A Delsarte–Yudin test of a cyclic code of length 14 and dimension 5 over GF(2) as a ground state of 1/(r² + 2) on S¹³

N = 32 classical particles lie on the unit sphere in ℝ¹⁴, and r is the chord between two. The energy E sums 1/(r² + 2) over all 496 pairs, and E₀ is its minimum. The candidate is the sequences of length 14 over GF(2) that obey the linear recurrence with characteristic polynomial z⁵ + z⁴ + z³ + 1, with each symbol replaced by ±1 and the whole vector normalized.

Bounds are rounded outwards (lower ones down, upper ones up). Unlike other decimals, differences from a bound (also as percentages) use its printed value, and shares of the slack are rounded so that they add up.

Words that differ in w places have the inner product 1 − (1/7)w. The code is linear, and listing it gives each word's partners as 7 at w = 6, 16 at w = 7, 7 at w = 8, 1 at w = 14.

With t = x·y = 1 − r²/2, a pair has f(t) = 1/(4 − 2t). The zonal polynomials of S¹³ are P₁ = t, P₂ = (14t² − 1)/13, P₃ = (16t³ − 3t)/13, P₄ = (96t⁴ − 32t² + 1)/65, … Decimals are calculated from unrounded values, and then rounded.
t | partners n | f | P₂ | P₃ | P₄
−1 | 1 | 1/6 | 1 | −1 | 1
−1/7 | 7 | 7/30 | −5/91 | 131/4459 | 929/156065
0 | 16 | 1/4 | −1/13 | 0 | 1/65
1/7 | 7 | 7/26 | −5/91 | −131/4459 | 929/156065
So E/N = ½ Σ n f = 999/260. The candidate's structure factors S_k = 1 + Σ n P_k are S₁ = 0, S₂ = 0, S₃ = 0, S₄ = 51936/22295, so it's a 3-design. Any configuration's S_k are sums of squares, and for h = Σ c_k P_k,
2E/N = 32c₀ − h(1) + Σ n (f − h) + Σ_(k≥1) c_k S_k.
A bound needs h ≤ f and c₁, c₂, … ≥ 0.

Interpolating f at its own −1, −1/7, −1/7, 0, 0, 1/7, 1/7 gives Newton coefficients 1/6, 7/90, 49/1350, 49/2700, 49/5400, 343/70200, 2401/912600, and h = 0.25468401 + 0.13127031 P₁ + 0.063193385 P₂ + (21413/748800) P₃ + 0.011830073 P₄ + (2401/561600) P₅ + 0.0011012097 P₆. It proves E₀/N ≥ 3.82746, and misses the candidate by (c₄S₄ + c₆S₆)/2 ≈ 0.0148.

In an ideal 3-design, the 31 partners would have Σt = −1, Σt² = 9/7, Σt³ = −1. Gauss quadrature puts them at the roots of 119t² + 91t − 2, that is at −0.7861, 0.0214, with weights 2.06, 28.94. Let h touch f nearby. The divided differences of f at −4/5, −4/5, 0, 0 are
order 0: 5/28, 5/28, 1/4, 1/4
order 1: 25/392, 5/56, 1/8
order 2: 25/784, 5/112
order 3: 25/1568
Newton's products expand as
t + 4/5 = 4/5 + P₁
(t + 4/5)² = 249/350 + (8/5) P₁ + (13/14) P₂
(t + 4/5)²t = 4/35 + (331/400) P₁ + (52/35) P₂ + (13/16) P₃
So h = 2789/10976 + (3211/25088) P₁ + (585/10976) P₂ + (325/25088) P₃. The slack f − h = (25/1568)(t + 4/5)²t²/(2 − t) is nonnegative on [−1, 1). Hence E₀/N ≥ (32c₀ − h(1))/2 = (32 × 2789/10976 − 703/1568)/2, and
3.841426 ≤ E₀/N ≤ 3.842308.

These bounds differ by 0.000882, which is 0.84% of the 0.105 saved over random positions. Of the slack, 12.1% comes from t = −1, 26.0% from t = −1/7 and 61.9% from t = 1/7. The candidate is not a ground state: numerical descent reaches a verified E/N ≤ 3.842295, which is below the candidate's E/N by 1.3×10⁻⁵, or 1.5% of the gap. So 3.841426 ≤ E₀/N ≤ 3.842295.

Lower degrees give 3.813 (degree 1, contacts at −0.032) and 3.8393 (degree 2, contacts at −1, 0.01).